An off-centre donor in a parabolic well and a perpendicular magnetic field

The confinement has ω_z = 0.5, and B = 1 lies along z. In effective atomic units and without spin, H = ½(p + A)² + 0.125(z − 2)² − 1/r, with A = (−½y, ½x, 0). Enclose E, the lowest level with L_z = m = 0, in the 3D continuum.

Bounds, including intermediate ones, are rounded outwards (lower ones down, upper ones up). Gaps and percentages come from the printed numbers.

In this sector H = H₀ − 1/r with H₀ = ½p² + 0.125ρ² + 0.125z² − ½z + 0.5, where ρ² = x² + y². Its transverse frequency is 0.5. Its spectrum in the sector starts at E₀ = 0.5 + 0.5·0.5 = 0.75.

Dropping the harmonic terms leaves the Coulomb level n = 1, so E ≥ −1/2. By the diamagnetic inequality, 0.4(p + A)² − 1/r ≥ −0.5/0.8. The rest of H is at least 0.2118, so E ≥ −0.4132. Giving 0.39p² to the attraction puts its level n = 1 at −0.5/0.78. Then H₀ − 0.39p² starts at 0.75·√0.22 ≥ 0.3517. Together, E ≥ −0.2894. From above, the trial function e^(−λr) with nℓ = 1s has ⟨H⟩ = 0.5λ² − λ + 0.5 + 0.375/λ², and λ = 1.3 gives E ≤ 0.2669.

To prove E ≥ ε, show that H − ε has no negative eigenvalue. For a share t of the kinetic energy, write H − ε = [t(p² + λ²)/2 − 1/r] + W. The bracket is diagonal in the Sturmians, which are Coulomb functions with the common exponent λ and ⟨1/r⟩ = 1. Its entries are tλn − 1, with n = radial nodes + ℓ + 1, so only the first few are negative. If W ≥ 0, then W ≥ WP(PWP)⁻¹PW for any projector P (Aronszajn), and with P on a few Sturmians that leaves a finite matrix. For one function φ, with w = ⟨s, Wφ⟩ on each Sturmian s, the determinant changes sign, so that one negative eigenvalue is lifted, if ⟨φ, Wφ⟩ + Σw²/(tλn − 1) < 0. Sturmians left out of a table have w = 0.

Take t = 0.47, λ = 1.5 and ε = 0.008. Then H₀ − 0.235p² starts at 0.75·√0.53 ≥ 0.54600. That is at least ε + tλ²/2 = 0.53675, so W ≥ 0. For the single Sturmian φ with nℓ = 1s,
  Wφ = [0.795/r − 0.633 + 0.125ρ² + 0.125z² − ½z]φ.
The table has each operator's element between s and φ at λ = 1. By scaling, w is their sum with the weights −0.633/1.5 = −0.422, 0.125/1.5³ ≈ 0.037037, 0.125/1.5³ ≈ 0.037037 and −0.5/1.5² ≈ −0.22222, plus 0.795 for s = φ.
s (nℓ) | overlap | ρ² | z² | z | w | tλn − 1 | w²/(tλn − 1)
1s | 1 | 2 | 1 | 0 | 0.4841 | −0.295 | −0.7944
2s | −√2/2 | −3√2 | −3√2/2 | 0 | 0.06270 | 0.41 | 0.009589
2p | 0 | 0 | 0 | √2 | −0.3143 | 0.41 | 0.2409
3s | 0 | 2√3 | √3 | 0 | 0.1924 | 1.115 | 0.03320
3p | 0 | 0 | 0 | −√2/2 | 0.1571 | 1.115 | 0.02213
3d | 0 | −√6 | √6 | 0 | 0 | 1.115 | 0
4s | 0 | −1 | −1/2 | 0 | −0.05556 | 1.82 | 0.0017
4d | 0 | 1 | −1 | 0 | 0 | 1.82 | 0
The last column and ⟨φ, Wφ⟩ = 0.4841 add up to −0.0028 < 0. That lifts the bracket's only negative entry, so E ≥ 0.008.

A mixture φ = Σ c·s does better, at t = 0.33, λ = 1.8 and ε = 0.067. Then H₀ − 0.165p² starts at 0.75·√0.67 ≥ 0.61390. That covers ε + tλ²/2 = 0.6016. With ⟨X⟩ for ⟨s, Xφ⟩ at λ = 1.8,
  w = ⟨s, Wφ⟩ = 1.206·n·c − 1.187⟨1⟩ + 0.125⟨ρ²⟩ + 0.125⟨z²⟩ − 0.5⟨z⟩.
s (nℓ) | c | ⟨1⟩ | ⟨ρ²⟩ | ⟨z²⟩ | ⟨z⟩ | w | tλn − 1 | w²/(tλn − 1)
1s | 20 | 13.075 | 10.076 | 5.6681 | 1.9642 | 9.586 | −0.406 | −226.3
2s | −5 | −13.412 | −25.067 | −14.761 | −4.9383 | 1.351 | 0.188 | 9.709
2p | 4 | 5.0000 | 5.6584 | 8.4877 | 14.429 | −1.733 | 0.188 | 15.97
3s | 0 | 3.402 | 26.26 | 16.76 | 5.292 | −1.307 | 0.782 | 2.184
3p | −1 | −3.889 | −10.29 | −15.43 | −12.14 | 3.853 | 0.782 | 18.98
3d | 1 | 1.6667 | −12.396 | 19.597 | 5.8804 | −0.4004 | 0.782 | 0.21
4s | 0 | 0 | −12.24 | −9.271 | −2.619 | −1.379 | 1.376 | 1.4
4p | 0 | 0.87841 | 8.7841 | 13.176 | 3.4543 | −0.02481 | 1.376 | 4.5e-4
4d | 0 | −0.6804 | 6.504 | −15.32 | −3.928 | 1.670 | 1.376 | 2.027
4f | 0 | 0 | −8.459 | 8.459 | 2.029 | −1.015 | 1.376 | 0.75
5s | 0 | 0 | 1.772 | 2.295 | 0.4880 | 0.2644 | 1.97 | 0.035
5p | 0 | 0 | −3.681 | −5.521 | −0.2391 | −1.031 | 1.97 | 0.54
5d | 0 | 0 | −0.02327 | 4.738 | 0.8166 | 0.1810 | 1.97 | 0.017
5f | 0 | 0 | 5.061 | −5.061 | −0.7172 | 0.3586 | 1.97 | 0.065
6p | 0 | 0 | 0.6087 | 0.9130 | 0 | 0.1902 | 2.564 | 0.014
6d | 0 | 0 | −0.4583 | −0.5041 | 0 | −0.1203 | 2.564 | 0.0056
Here Σ cw = 173.8 and the last column sums to −174.4. Their total is negative, so E ≥ 0.067.

Now P takes all Sturmians with n ≤ N. The upper bound is Rayleigh–Ritz's in the same shells, with its own λ, and both are checked in interval arithmetic.
N | functions | λ | t | lower | upper | gap/binding | seconds, given λ
1 | 1 | 1.6 | 0.43 | 0.015 | 0.27 | 0.38 | 0.03
2 | 3 | 1.3 | 0.53 | 0.062 | 0.126 | 0.096 | 0.03
3 | 6 | 1.9 | 0.303 | 0.0767 | 0.094 | 0.026 | 0.02
5 | 15 | 1.9 | 0.3017 | 0.08199 | 0.08315 | 0.0017 | 0.03
7 | 28 | 1.9 | 0.3016 | 0.082275 | 0.082350 | 1.1e-4 | 0.04
10 | 55 | 1.9 | 0.3016 | 0.0822949 | 0.08229699 | 3.1e-6 | 0.08
14 | 105 | 1.9 | 0.3016 | 0.082296470 | 0.082296519 | 7.3e-8 | 0.2
The binding energy obeys 0.667703481 ≤ E₀ − E ≤ 0.667703530, and relative gaps use its lower end. The earlier lower bounds fall short of the best upper one by 87% (free atom), 74% (diamagnetic inequality), 56% (shared kinetic energy), 11% (one-function projection) and 2.3% (mixture). For a host like InAs (mass 0.023, permittivity 15) the energy unit is 2.78 meV, so this level lies about 1.86 meV below E₀ at 0.553 T.

Perturbation theory from −1/2 adds 0.875 at first order, and −129/256 (ℓ = 0) and −0.5625 (ℓ = 1) at second order. Its total, −0.691, is below the best lower bound by 116% of the binding energy.

Keeping only the lowest angular momenta, at N = 7 and the same λ, with t searched afresh:
max ℓ | its weight in ψ at N = 14 (uncertified) | lower | upper
0 | 0.8012 | 0.013 | 0.25
1 | 0.1730 | 0.0771 | 0.111
2 | 0.0231 | 0.08196 | 0.0865
3 | 0.0024 | 0.082257 | 0.08282
4 | 2.1e-4 | 0.082272 | 0.082389

The best Ritz function's moments (uncertified), with the first trial's in brackets, are ⟨1/r⟩ ≈ 1.00 (1.30), ⟨ρ²⟩ ≈ 1.23 (1.18), ⟨z²⟩ ≈ 1.48 (0.592) and ⟨z⟩ ≈ 0.792 (0).

Varying the offset, which leaves E₀ the same:
offset | binding at least | at most
0.2 | 1.00313 | 1.00315
1.2 | 0.87765 | 0.87767
2 | 0.66770 | 0.66771
2.6 | 0.48691 | 0.48692

The sector's lowest level of H + gz is concave in g, and its slope is the mean ⟨z⟩. So the chords between lower bounds at ±g and E ≤ 0.082296519 enclose that mean.
g | lower at g | lower at −g | mean ≥ | ≤
0.1 | 0.147878105 | −0.015392066 | 0.65 | 0.98
0.01 | 0.090060364 | 0.074218892 | 0.776 | 0.808
0.002 | 0.083873883 | 0.080706515 | 0.7886 | 0.7951